Conditions for an energy difference from 2-RDM bounds: 6 electrons in 6 orbitals of [CH₃CH₂···H···OCH₃]⁻ with H1 1.49 Å from C2 and 1.08 Å from O

The reacting complex [CH₃CH₂···H···OCH₃]⁻, with H1 1.49 Å from C2 and 1.08 Å from O, in a straight line. Bond lengths in Å: O–C10 1.41; C10–H11 1.09. We keep 6 electrons in 6 localized RHF/6-31G orbitals, and freeze the other 30. Filled in the mean field: 1 = σ(H1–O), 2 = σ(O–C10), 3 = σ(C10–H11). Empty: 4 = σ*(O–C10), 5 = σ*(C10–H11), 6 = σ*(C2–H1–O).

H = Σ h_pq E_pq + ½ Σ (pq|rs)(E_pq E_rs − δ_qr E_ps), where E_pq = a_p†a_q + b_p†b_q, and a and b annihilate up and down electrons. Our bounds are for this finite model, defined by these rounded integrals, with h_pq = h_qp, (pq|rs) = (qp|rs) = (rs|pq) and all others zero. Repulsion integrals under 15 were replaced by their mean field. All energies are in millihartree.
h11 = −3063, h22 = −3290, h33 = −2467, h44 = −2251, h55 = −1632, h66 = −1343, h12 = −302, h13 = 36, h14 = −118, h15 = −2, h16 = −396, h23 = −146, h24 = −221, h25 = −49, h34 = 109, h35 = −263, h45 = 10, h46 = 3, h56 = −27
(11|11) = 860, (11|22) = 562, (11|33) = 253, (11|44) = 534, (11|55) = 266, (11|66) = 625, (22|22) = 763, (22|33) = 397, (22|44) = 686, (22|55) = 413, (22|66) = 399, (33|33) = 684, (33|44) = 418, (33|55) = 630, (33|66) = 206, (44|44) = 667, (44|55) = 435, (44|66) = 382, (55|55) = 629, (55|66) = 216, (66|66) = 650
(12|12) = 37, (14|14) = 31, (16|16) = 138, (24|24) = 186, (25|25) = 15, (34|34) = 21, (35|35) = 158, (45|45) = 23
(11|12) = 31, (11|15) = 41, (11|16) = 121, (11|24) = 165, (11|34) = −21, (11|35) = 41, (11|46) = −15, (11|56) = 16, (22|12) = 46, (22|14) = 38, (22|16) = 114, (22|23) = 18, (22|24) = 75, (22|34) = −34, (22|35) = 90, (22|46) = −16, (33|14) = 21, (33|15) = −20, (33|16) = 30, (33|23) = 19, (33|24) = −85, (33|25) = 24, (33|45) = −19, (44|12) = 30, (44|14) = 27, (44|16) = 113, (44|24) = 49, (44|34) = −25, (44|35) = 101, (44|46) = −20, (55|14) = 21, (55|15) = −19, (55|16) = 30, (55|24) = −91, (55|25) = 17, (66|15) = 27, (66|16) = −33, (66|24) = 96, (66|26) = 20, (66|35) = 31
(12|14) = 30, (12|26) = 15, (12|46) = 15, (14|46) = 15, (15|24) = 19, (16|24) = 63, (16|26) = −15, (23|34) = −16, (23|45) = −15, (24|35) = −38, (25|45) = −18, (34|45) = 19

Let Δ be the energy of the lowest doublet with 7 electrons less that of the lowest singlet with 6, which is the energy of attaching an electron within these orbitals. The difference of two lower bounds only estimates Δ. A rigorous window takes each lower bound against the other state's upper bound, so its width is the sum of the two gaps. Which conditions narrow it? The variational 2-RDM (two-electron reduced density matrix) lower bound, or bootstrap, is a semidefinite program. Its unknowns are the one- and two-body moments (expectation values), and it minimizes ⟨H⟩ under conditions that the true state meets. The moments that it finds, the minimizer, need not be those of any state. They can be taken real, and averaged over spin rotations. For an open shell, averaging over rotations makes the program smaller but the bound weaker. We start with the sum rules ⟨N⟩ = 6, ⟨E_pq N⟩ = 6⟨E_pq⟩ and ⟨S²⟩ = 0 for the singlet, or ⟨N⟩ = 7, ⟨E_pq N⟩ = 7⟨E_pq⟩ and ⟨S²⟩ = ¾ for the doublet, and with ⟨O†O⟩ ≥ 0 for every O that removes two electrons (the P condition), adds two (Q) or moves one (G). At each step we try further conditions, going on to larger ones, up to a limit, if none gains much. We shortlist them by their results, and from that list keep for both states the cheapest that narrows the window at least nine tenths as much as the best. Where a cost differs between the states we give the larger.

For orbital 1, say, α1 = a1†a1, β1 = b1†b1, α1′ = 1 − α1, n1 = E11, m1 = 2 − n1, q1 = n1 − 1, and z1, s1 and d1 project on zero, single and double occupation. Numbers are computed in floating point unless they are called proved. Proved bounds are rounded outwards. Unproved energies and gains can be off by 1 in their last digit, as we round them so that they add up. Working uses the printed numbers, an expectation value given without working uses the unrounded moments, and a 0 may be a small number rounded.

The upper bounds come from trial states. Their main configurations are given as the number of electrons in each orbital, with their weights rounded down.
With 6 electrons, the lowest singlet eigenvector is at −10608.941, with 222000 97.4%, 202200 0.87%, 220020 0.82%, 022002 0.31%, 112101 0.21%, 211110 0.09%.
With 7 electrons, the lowest doublet eigenvector is at −9864.650, with 222100 79.4%, 222010 10.6%, 222001 5.2%, 122101 1.4%, 221110 1.1%, 220120 0.52%.
They put Δ at 744.291.

Step 1. P, Q and G leave gaps of 2.077 and 7.234. So the difference of the two lower bounds has an error of −5.157, and the window on Δ has width 9.311.

We look at the singlet. We show a few of the moments, rounded, in units of 10⁻⁴. We mostly pick ones that differ a lot from the trial state's, or that a test below depends on.
moment | meaning | trial state | minimizer
m1m3 | holes in σ(H1–O) times holes in σ(C10–H11) | 2 | 77
m1n4 | holes in σ(H1–O) times electrons in σ*(O–C10) | 40 | 74
m1n5 | holes in σ(H1–O) times electrons in σ*(C10–H11) | 5 | 61
m2n4 | holes in σ(O–C10) times electrons in σ*(O–C10) | 397 | 425
m3n6 | holes in σ(C10–H11) times electrons in σ*(C2–H1–O) | 2 | 68
E61² | a pair from σ(H1–O) to σ*(C2–H1–O) | −1137 | −1192
E51E42 | electrons from σ(H1–O) to σ*(C10–H11) and from σ(O–C10) to σ*(O–C10) | −292 | −553
Against the trial state, the minimizer changes the terms of H that move no electrons by +3.06. Among the others, it saves most on moving two electrons from σ(H1–O) and σ(O–C10) to σ*(O–C10) and σ*(C10–H11) (−0.99), then a pair from σ(H1–O) to σ*(C2–H1–O) (−0.76), then two electrons from σ(H1–O) and σ(O–C10) to σ*(O–C10) and σ*(C2–H1–O) (−0.52).
With K = n4 + n5 + n6 electrons excited, ⟨K(K − 1)⟩/⟨K⟩ would be 1 for double excitations alone. It is 1.03 in the trial state and 1.56 in the minimizer, whose excitations come in larger bunches.

To find the numbered tests, we scan thousands of simple inequalities at the minimizer, and pick a few that it breaks, favouring short ones with a large estimated gain.

(1) X = α1′ + α2′ − α4 takes integer values, so X(X − 1) ≥ 0.
⟨½X(X − 1)⟩ = ⟨α4 + α1′α2′ − α1′α4 − α2′α4⟩ = 120 + 9 − 17 − 115 = −3, which is impossible. The trial state gives 1.6. Mixing in 3/4.6 ≈ 65% of the trial state would repair it, so alone it can close at most that much of the gap.

We look at the doublet.
moment | meaning | trial state | minimizer
z3 | σ(C10–H11) empty | 58 | 75
m3n5 | holes in σ(C10–H11) times electrons in σ*(C10–H11) | 362 | 449
m3n6 | holes in σ(C10–H11) times electrons in σ*(C2–H1–O) | 18 | 191
n5n6 | electrons in σ*(C10–H11) times electrons in σ*(C2–H1–O) | 35 | 236
E42² | a pair from σ(O–C10) to σ*(O–C10) | −266 | −481
Against the trial state, the minimizer changes the terms of H that move no electrons by +9.93. Among the others, it saves most on moving a pair from σ(O–C10) to σ*(O–C10) (−4.00), then a pair from σ(C10–H11) to σ*(C10–H11) (−2.41), then an electron from σ*(O–C10) to σ*(C2–H1–O) (−1.52).

(2) X = n5 − m3, the electrons in σ(C10–H11) and σ*(C10–H11) less 2, takes integer values, so X² ≥ X.
⟨X⟩ = ⟨n5 − m3⟩ = 1429 − 286 = 1143
⟨X²⟩ = ⟨m3 + n5 + 2 z3 + 2 d5 − 2 m3n5⟩ = 286 + 1429 + 2(75) + 2(77) − 2(449) = 1121
⟨½X(X − 1)⟩ = ½(1121) − ½(1143) = −11, which is impossible. The trial state gives 4.4. So alone it can close at most 11/15.4 ≈ 71% of the gap.

Erdahl's T2 condition is ⟨O†O + OO†⟩ ≥ 0 for any sum O of products of a creator followed by two annihilators. The three-body terms cancel.
(3) This tests the amplitude for moving an electron from σ(C10–H11) to σ*(C10–H11) with the T2 operators u = b3†a3a5, v = b3†a3a4 and w = b4†a3a4, writing (u,v) for ⟨u†v + vu†⟩.
(u,u) = ⟨α3β3′α5 + α3′β3α5′⟩ = ⟨α3′ − α3′β3′ − α3′α5 + β3′α5⟩ = 143 − 75 − 140 + 84 = 12
(v,v) = ⟨α3β3′α4 + α3′β3α4′⟩ = ⟨α3′ − α3′β3′ − α3′α4 + β3′α4⟩ = 143 − 75 − 66 + 90 = 92
(w,w) = ⟨α3α4β4′ + α3′α4′β4⟩ = ⟨α4 − α3′α4 + α3′β4 − α4β4⟩ = 4170 − 66 + 90 − 43 = 4151
(u,v) = ⟨−a5†a4α3′ + a5†a4β3′⟩ = −(−10) + 0 = 10
(u,w) = ⟨−a5†b4†b3a4⟩ = 253
(v,w) = ⟨b4†b3α3′ − b4†b3α4⟩ = −3 − 104 = −107
For O = 16u − 3v − w, (O,O) = 256(12) + 9(92) + 4151 − 96(10) − 32(253) + 6(−107) = −1647, which is impossible. The trial state gives 2071.

T1 is like T2, but for products of three annihilators. Braces limit O to some orbitals. Three sets in braces give the orbitals for each of O's three factors. We can ask that a few orbitals have a positive reduced density matrix, with only the electron numbers and spins that the other orbitals can complete. Its higher moments are new unknowns, shared with any other condition on those orbitals.
A condition's cost is its number of Lagrange multipliers: one for an equation or inequality, and r(r + 1)/2 for each spin block with r rows, which makes 2034 for P, Q and G. Its gain is the rise in the bound when we add it and solve again.
To search for good orbitals for a type of condition, we estimate the gains of many choices for one state, solve with up to three of the most promising, and list the best for that state. Other candidates may just take the orbitals of a numbered test. In all we solve with 15 conditions, and list 9.
condition | cost | singlet's gain | doublet's gain | error | width
(1) alone | 1 | 0.032 | 0.000 | −5.189 | 9.279
(2) alone | 1 | 0.000 | 0.054 | −5.103 | 9.257
density matrix of {3,5} | 15 | 0.000 | 0.054 | −5.103 | 9.257
(1) for every choice of orbitals | 20 | 0.047 | 0.000 | −5.204 | 9.264
T1 on {2,3,5} | 37 | 0.137 | 0.227 | −5.067 | 8.947
T2 on {2,4,5}†{2}{4,5} | 99 | 0.041 | 0.159 | −5.039 | 9.111
density matrix of {3,4,5} | 105 | 0.336 | 1.125 | −4.368 | 7.850
(3) for every choice of orbitals | 120 | 0.008 | 0.103 | −5.062 | 9.200
T1 on {2,3}{2,4,5}{2,4,5} | 130 | 0.311 | 0.630 | −4.838 | 8.370
We keep the density matrix of {3,4,5}, and the gaps become 1.741 and 6.109.

Step 2. The doublet has the larger gap. The unit is now 10⁻⁵.
moment | meaning | trial state | minimizer
z2 | σ(O–C10) empty | 118 | 451
m2n5 | holes in σ(O–C10) times electrons in σ*(C10–H11) | 480 | 1478
m3n6 | holes in σ(C10–H11) times electrons in σ*(C2–H1–O) | 181 | 2009
n5n6 | electrons in σ*(C10–H11) times electrons in σ*(C2–H1–O) | 348 | 2409
E42² | a pair from σ(O–C10) to σ*(O–C10) | −2658 | −5132

The negative eigenvalues of the whole T1 matrix, over spin orbitals, add up to −7396 in those units, with most weight on products of the orbitals 345 (9%), 126 (8%), 356 (6%) and 145 (6%). Those of T2 add up to −35154, led by 2†24 (4%), 5†16 (3%), 2†25 (3%) and 5†36 (3%).

(4) This tests the amplitude for moving two electrons from σ*(O–C10) to σ(O–C10) and σ*(C10–H11) with the T2 operators u = b2†a2a4, v = b4†a2a5 and w = b5†a2a5.
(u,u) = ⟨α2β2′α4 + α2′β2α4′⟩ = ⟨α2′ − α2′β2′ − α2′α4 + β2′α4⟩ = 619 − 451 − 540 + 339 = −33, which is already impossible
(v,v) = ⟨α2β4′α5 + α2′β4α5′⟩ = ⟨α5 + α2′β4 − α2′α5 − β4α5⟩ = 7366 + 339 − 370 − 900 = 6435
(w,w) = ⟨α2α5β5′ + α2′α5′β5⟩ = ⟨α5 − α2′α5 + α2′β5 − α5β5⟩ = 7366 − 370 + 369 − 723 = 6642
(u,v) = ⟨−a5†b2†b4a4⟩ = 576
(u,w) = ⟨−a4†b5†b2a5⟩ = −542
(v,w) = ⟨b5†b4α2′ − b5†b4α5⟩ = −74 − (−8) = −66
For O = 12u − v + w, (O,O) = 144(−33) + 6435 + 6642 − 24(576) + 24(−542) − 2(−66) = −18375, which is impossible. The trial state gives 26802. So alone it can close at most 18375/45177 ≈ 41% of the gap.

(5) X = β4 + α5 + β5 − β2′ − α3′ − β3′ takes integer values, so X(X − 1) ≥ 0.
⟨½X(X − 1)⟩ = ⟨β2′ + α3′ + β3′ + β2′α3′ + β2′β3′ − β2′β4 − β2′α5 − β2′β5 + α3′β3′ − α3′β4 − β3′β4 − α3′α5 − β3′α5 − α3′β5 − β3′β5 + β4α5 + β4β5 + α5β5⟩ = 619 + 1324 + 1324 + 162 + 104 − 540 − 369 − 370 + 635 − 721 − 577 − 1271 − 706 − 706 − 1271 + 900 + 664 + 723 = −76, which is impossible. The trial state gives 75. So alone it can close at most 76/151 ≈ 50% of the gap.

Doublet or quartet limits O to that spin.
We solve with 35 conditions, and list 10. From a long list like this one we also drop some at random, but never the best of all for that state.
condition | cost | singlet's gain | doublet's gain | error | width
(5) alone | 1 | 0.000 | 0.056 | −4.312 | 7.794
(4) alone | 1 | 0.000 | 0.177 | −4.191 | 7.673
T2 on {2,4,5}†{2}{4,5} | 99 | 0.004 | 0.185 | −4.187 | 7.661
density matrix of {1,2,4} | 105 | 0.125 | 0.554 | −3.939 | 7.171
doublet T1 on {1,4,6}{1,4,6}{2,4,6} | 153 | 0.308 | 0.477 | −4.199 | 7.065
T1 on {1,2,4,6} | 220 | 0.389 | 0.619 | −4.138 | 6.842
quartet T2 on {1,2,4,5}†{1,4,6}{2,4,6} | 300 | 0.319 | 0.480 | −4.207 | 7.051
density matrices of {1,2,4}, {2,3,4}, {2,4,5} and {2,4,6} | 420 | 0.309 | 0.934 | −3.743 | 6.607
density matrix of {1,2,4,6} | 860 | 0.670 | 2.631 | −2.407 | 4.549
T1 on {1,2,4,5,6} | 875 | 0.757 | 1.240 | −3.885 | 5.853
We keep the density matrix of {1,2,4,6}, and the gaps become 1.071 and 3.478.

Step 3. The doublet has the larger gap. The unit is now 10⁻⁴.
moment | meaning | trial state | minimizer
m1m3 | holes in σ(H1–O) times holes in σ(C10–H11) | 6 | 120
m3n6 | holes in σ(C10–H11) times electrons in σ*(C2–H1–O) | 18 | 183
n5n6 | electrons in σ*(C10–H11) times electrons in σ*(C2–H1–O) | 35 | 211
E42² | a pair from σ(O–C10) to σ*(O–C10) | −266 | −327
E42E53 | electrons from σ(O–C10) to σ*(O–C10) and from σ(C10–H11) to σ*(C10–H11) | 382 | 548

We solve with 17 conditions, and list 7.
condition | cost | singlet's gain | doublet's gain | error | width
doublet T1 on {3,5}{4,5}{1,2,3,4} | 253 | 0.175 | 0.294 | −2.288 | 4.080
density matrix of {3,4,5,6} | 860 | 0.296 | 0.886 | −1.817 | 3.367
T1 on {2,3,4,5,6} | 875 | 0.204 | 0.556 | −2.055 | 3.789
doublet T1 on {3,4,5}{3,4,6}{1,2,3,5} | 990 | 0.292 | 0.768 | −1.931 | 3.489
T2 on {3,5}†{1,2,6}{1,3,4,6} | 991 | 0.008 | 0.116 | −2.299 | 4.425
density matrices of {2,3,4,5} and {3,4,5,6} | 1720 | 0.616 | 1.517 | −1.506 | 2.416
T2 on {2,3,4,5}†{1,2,6}{1,4,6} | 1896 | 0.069 | 0.210 | −2.266 | 4.270
We keep the density matrices of {2,3,4,5} and {3,4,5,6}, and the gaps become 0.455 and 1.961.

Step 4. The doublet has the larger gap.
moment | meaning | trial state | minimizer
n5 | electrons in σ*(C10–H11) | 1348 | 1389
q4 | excess electrons in σ*(O–C10) | −1554 | −1603
s4 | σ*(O–C10) singly occupied | 8341 | 8300
E42² | a pair from σ(O–C10) to σ*(O–C10) | −266 | −304
E42E53 | electrons from σ(O–C10) to σ*(O–C10) and from σ(C10–H11) to σ*(C10–H11) | 382 | 532

T2′ extends T2 by letting each of its two squares add its own single annihilators, on any of the same orbitals, to O.
We solve with 14 conditions, and list 7.
condition | cost | singlet's gain | doublet's gain | error | width
density matrix of {1,2,3} | 105 | 0.008 | 0.000 | −1.514 | 2.408
T1 on {1,4,5,6} | 220 | 0.008 | 0.073 | −1.441 | 2.335
T2 on {1,4,6}†{1,6}{1,4,5} | 681 | 0.003 | 0.003 | −1.506 | 2.410
density matrix of {1,4,5,6} | 860 | 0.105 | 0.398 | −1.213 | 1.913
T1 on {1,2,6}{1,2,3,5,6}{2,3,4,5,6} | 1960 | 0.146 | 0.368 | −1.284 | 1.902
all of T1 | 2695 | 0.180 | 0.512 | −1.174 | 1.724
T2′ on {1,2,3,5,6}†{1,5}{1,3,4,5,6} | 4908 | 0.062 | 0.147 | −1.421 | 2.207
We keep all of T1, and the gaps become 0.275 and 1.449.

Step 5. The doublet has the larger gap.
moment | meaning | trial state | minimizer
n5 | electrons in σ*(C10–H11) | 1348 | 1376
n6 | electrons in σ*(C2–H1–O) | 819 | 842
q4 | excess electrons in σ*(O–C10) | −1554 | −1590
E42² | a pair from σ(O–C10) to σ*(O–C10) | −266 | −304
E42E53 | electrons from σ(O–C10) to σ*(O–C10) and from σ(C10–H11) to σ*(C10–H11) | 382 | 514

We solve with 8 conditions, and list 4.
condition | cost | singlet's gain | doublet's gain | error | width
density matrices of {1,2,3}, {1,2,5}, {1,3,4} and {1,3,5} | 420 | 0.000 | 0.000 | −1.174 | 1.724
density matrix of {1,2,3,4} | 860 | 0.036 | 0.752 | −0.458 | 0.936
T1 on {1,2,3,4,5} | 875 | 0.000 | 0.000 | −1.174 | 1.724
T2 on {1,2,3,4,5,6}†{1,2,4,6}{1,2,4,6} | 5322 | 0.010 | 0.046 | −1.138 | 1.668
We keep the density matrix of {1,2,3,4}, and the gaps become 0.239 and 0.697.

For comparison, P, Q and G would leave 0.488 and 3.542 with all of T1 at a cost of 2695, or 0.026 and 0.292 with all of T2′ at a cost of 30201.

For the member of the multiplet with Sz = S, which S₊ annihilates, instead of the average over rotations, P, Q and G alone would cost 5772 and leave an energy gap of 2.095 for the doublet.

For the conditions that we kept, the Lagrange multipliers write H as a constant plus terms with nonnegative expectation values (a sum-of-squares certificate, too long to print). Rounding them and the trial states, checking in exact arithmetic and rounding the result outwards proves −10609.182 ≤ E(singlet) ≤ −10608.941 and −9865.348 ≤ E(doublet) ≤ −9864.649.
So 743.593 ≤ Δ ≤ 744.533.